Checking a proposed bound for the transverse-field Ising model on a graph of five sites and five bonds

Each site has a spin ½ with Pauli matrices X, Y, Z, and a string is a product of these. A bound on the lowest eigenvalue E₀ is claimed by adding the numbered lines. Is the proof sound, and is the claim true?
  (a) H = Z₁Z₂ + 4Z₂Z₃ + Z₂Z₄ + 4Z₃Z₄ + Z₄Z₅ − X₁ − X₂ − 3X₃ − X₄ − X₅
    (1) 4Z₂Z₃ + Z₂Z₄ + 4Z₃Z₄ ≥ −7, as the strings commute, and their product keeps the three terms from all being negative
    (2) −X₁ ≥ −1
    (3) −X₂ + Z₁Z₂ ≥ −√2, as these anticommute
    (4) −3X₃ ≥ −3
    (5) −X₄ ≥ −1
    (6) −X₅ + Z₄Z₅ ≥ −√2, as these anticommute
    Claim: E₀ ≥ −12 − 2√2
  (b) H = −3Z₁Z₂ − Z₂Z₃ − Z₂Z₄ − Z₃Z₄ − 3Z₄Z₅ − X₁ − X₂ − 2X₃ − X₄ − X₅
    (1) −Z₂Z₃ − Z₂Z₄ − Z₃Z₄ ≥ −1, as one term is frustrated
    (2) −X₁ ≥ −1
    (3) −X₂ − 3Z₁Z₂ ≥ −√10, as these anticommute
    (4) −2X₃ ≥ −2
    (5) −X₄ ≥ −1
    (6) −X₅ − 3Z₄Z₅ ≥ −√10, as these anticommute
    Claim: E₀ ≥ −5 − 2√10
  (c) H = −2Z₁Z₂ − 2Z₂Z₃ − 2Z₂Z₄ − 2Z₃Z₄ − 2Z₄Z₅ − 3X₁ − 3X₂ − 3X₃ − 3X₄ − 3X₅
    (1) −2Z₂Z₃ − 2Z₂Z₄ − 2Z₃Z₄ ≥ −2, as one term is frustrated
    (2) −3X₁ ≥ −3
    (3) −3X₂ − 2Z₁Z₂ ≥ −√13, as these anticommute
    (4) −3X₃ ≥ −3
    (5) −3X₄ ≥ −3
    (6) −3X₅ − 2Z₄Z₅ ≥ −√13, as these anticommute
    Claim: E₀ ≥ −11 − 2√13

Proved bounds are rounded outwards (lower ones down, upper ones up). Percentages come from the rounded numbers as printed.

(a) Line by line:
(1) (Z₂Z₃)(Z₂Z₄) = Z₃Z₄, so when the first two terms are negative the third is positive. The cheapest term to give up leaves −7.
(2) (−X₁)² = 1, so the minimum is −1.
(3) (−X₂ + Z₁Z₂)² = 2, so the minimum is −√2.
(4) (−3X₃)² = 9, so the minimum is −3.
(5) (−X₄)² = 1, so the minimum is −1.
(6) (−X₅ + Z₄Z₅)² = 2, so the minimum is −√2.
The left sides add up to H. So the proof is sound, and E₀ ≥ −12 − 2√2 ≥ −14.8285.

For an upper bound, take these blocks side by side (unnormalized, with Z = 1 on ↑):
  |↑⟩ + 2|↓⟩ on site 1, with ⟨X₁⟩ = 4/5, ⟨Z₁⟩ = −3/5
  6|↑⟩ + |↓⟩ on site 2, with ⟨X₂⟩ = 12/37, ⟨Z₂⟩ = 35/37
  |↑⟩ + 5|↓⟩ on site 3, with ⟨X₃⟩ = 5/13, ⟨Z₃⟩ = −12/13
  6|↑⟩ + |↓⟩ on site 4, with ⟨X₄⟩ = 12/37, ⟨Z₄⟩ = 35/37
  |↑⟩ + 2|↓⟩ on site 5, with ⟨X₅⟩ = 4/5, ⟨Z₅⟩ = −3/5
A term's mean is the product of its parts' means in the blocks. This gives ⟨H⟩ = (−3/5)·(35/37) + 4·(35/37)·(−12/13) + (35/37)·(35/37) + 4·(−12/13)·(35/37) + (35/37)·(−3/5) − 4/5 − 12/37 − 3·(5/13) − 12/37 − 4/5 ≤ −10.6282.

Hence −14.8285 ≤ E₀ ≤ −10.6282, a gap of 40% of the trial energy's depth below the spectrum's mean (at 0). Numerically (uncertified) E₀ ≈ −10.8536, so the lower bound has 95% of the slack.

(b) Line by line:
(1) (−Z₂Z₃)(−Z₂Z₄) = Z₃Z₄, so when the first two terms are negative the third is negative too. The least value is −3, not −1.
(2) (−X₁)² = 1, so the minimum is −1.
(3) (−X₂ − 3Z₁Z₂)² = 10, so the minimum is −√10.
(4) (−2X₃)² = 4, so the minimum is −2.
(5) (−X₄)² = 1, so the minimum is −1.
(6) (−X₅ − 3Z₄Z₅)² = 10, so the minimum is −√10.
The left sides add up to H. With line (1) corrected, the argument proves only E₀ ≥ −3 − 1 − √10 − 2 − 1 − √10 = −7 − 2√10 ≥ −13.3246, against the claimed −5 − 2√10 ≈ −11.3246.

For an upper bound, take these blocks side by side:
  |↑↑⟩ + |↑↓⟩ + |↓↑⟩ + 7|↓↓⟩ on sites 1 and 2, with ⟨X₁⟩ = ⟨X₂⟩ = 4/13, ⟨Z₂⟩ = −12/13, ⟨Z₁Z₂⟩ = 12/13
  |↑⟩ + 2|↓⟩ on site 3, with ⟨X₃⟩ = 4/5, ⟨Z₃⟩ = −3/5
  |↑↑⟩ + |↑↓⟩ + |↓↑⟩ + 7|↓↓⟩ on sites 4 and 5, with ⟨X₄⟩ = ⟨X₅⟩ = 4/13, ⟨Z₄⟩ = −12/13, ⟨Z₄Z₅⟩ = 12/13
This gives ⟨H⟩ = −3·(12/13) − (−12/13)·(−3/5) − (−12/13)·(−12/13) − (−3/5)·(−12/13) − 3·(12/13) − 4/13 − 4/13 − 2·(4/5) − 4/13 − 4/13 = −8728/845 ≤ −10.3289. That does not contradict the claim.

On any set of mutually anticommuting strings P, Σ⟨P⟩² ≤ 1, because the operator Σ⟨P⟩P has the mean Σ⟨P⟩² and squares to that same number. These inequalities can be added with weights. The weighted sets
  3 × {Z₁Z₂, X₁}
  2 × {Z₁Z₂, X₂}
  2 × {Z₂Z₃, X₃}
  1 × {Z₂Z₄, X₂}
  1 × {Z₂Z₄, X₄}
  2 × {Z₃Z₄, X₃}
  2 × {Z₄Z₅, X₄}
  3 × {Z₄Z₅, X₅}
add up to 5⟨Z₁Z₂⟩² + 2⟨Z₂Z₃⟩² + 2⟨Z₂Z₄⟩² + 2⟨Z₃Z₄⟩² + 5⟨Z₄Z₅⟩² + 3⟨X₁⟩² + 3⟨X₂⟩² + 4⟨X₃⟩² + 3⟨X₄⟩² + 3⟨X₅⟩² ≤ 16. By Cauchy–Schwarz, with each squared coupling divided by its coefficient in that sum,
  ⟨H⟩² ≤ 16·(9/5 + 1/2 + 1/2 + 1/2 + 9/5 + 1/3 + 1/3 + 4/4 + 1/3 + 1/3) = 1784/15,
so E₀ ≥ −10.9057. The claim is true, though its proof was not sound.

Hence −10.9057 ≤ E₀ ≤ −10.3289, a gap of 5.6% of the trial energy's depth below the spectrum's mean (at 0). Numerically E₀ ≈ −10.4566, so the lower bound has 78% of the slack.

(c) Line by line:
(1) (−Z₂Z₃)(−Z₂Z₄) = Z₃Z₄, so when the first two terms are negative the third is negative too. The least value is −6, not −2.
(2) (−3X₁)² = 9, so the minimum is −3.
(3) (−3X₂ − 2Z₁Z₂)² = 13, so the minimum is −√13.
(4) (−3X₃)² = 9, so the minimum is −3.
(5) (−3X₄)² = 9, so the minimum is −3.
(6) (−3X₅ − 2Z₄Z₅)² = 13, so the minimum is −√13.
The left sides add up to H. With line (1) corrected, the argument proves only E₀ ≥ −6 − 3 − √13 − 3 − 3 − √13 = −15 − 2√13 ≥ −22.2112, against the claimed −11 − 2√13 ≈ −18.2111.

For an upper bound, start from the state with X₁ = X₂ = X₃ = X₄ = X₅ = 1. With c = cos θ and s = sin θ, U = exp(iθG/2) has U†PU = cP + i·sPG if P anticommutes with G. Apply U in turn for
  G = Y₂Z₄, c₁ = 24/25, s₁ = 7/25
  G = Y₃Z₄, c₂ = 12/13, s₂ = 5/13
  G = Y₂Z₃, c₃ = 12/13, s₃ = 5/13
  G = Y₁Z₂, c₄ = 12/13, s₄ = 5/13
Only products of the fixed strings have nonzero means in the starting state, so ⟨Z₁Z₂⟩ = s₄ = 5/13, ⟨Z₂Z₃⟩ = s₁s₂c₃ + c₁s₃ = 396/845, ⟨Z₂Z₄⟩ = s₁c₃ + c₁s₂s₃ = 1692/4225, ⟨Z₃Z₄⟩ = s₂ = 5/13, ⟨Z₄Z₅⟩ = 0, ⟨X₁⟩ = c₄ = 12/13, ⟨X₂⟩ = c₁c₃c₄ − s₁s₂s₃c₄ = 42828/54925, ⟨X₃⟩ = c₂c₃ = 144/169, ⟨X₄⟩ = c₁c₂ = 288/325, ⟨X₅⟩ = 1. This gives ⟨H⟩ = −2·(5/13) − 2·(396/845) − 2·(1692/4225) − 2·(5/13) − 3·(12/13) − 3·(42828/54925) − 3·(144/169) − 3·(288/325) − 3 ≤ −16.5998. That does not contradict the claim.

The weighted sets
  1 × {Z₁Z₂, X₁}
  1 × {Z₂Z₃, X₂}
  1 × {Z₂Z₄, X₄}
  1 × {Z₃Z₄, X₃}
  1 × {Z₄Z₅, X₅}
add up to ⟨Z₁Z₂⟩² + ⟨Z₂Z₃⟩² + ⟨Z₂Z₄⟩² + ⟨Z₃Z₄⟩² + ⟨Z₄Z₅⟩² + ⟨X₁⟩² + ⟨X₂⟩² + ⟨X₃⟩² + ⟨X₄⟩² + ⟨X₅⟩² ≤ 5. By Cauchy–Schwarz,
  ⟨H⟩² ≤ 5·(4 + 4 + 4 + 4 + 4 + 9 + 9 + 9 + 9 + 9) = 325,
so E₀ ≥ −5√13 ≥ −18.0278. The claim is true, though its proof was not sound.

Hence −18.0278 ≤ E₀ ≤ −16.5998, a gap of 8.6% of the trial energy's depth below the spectrum's mean (at 0). Numerically E₀ ≈ −17.0528, so the lower bound has 68% of the slack.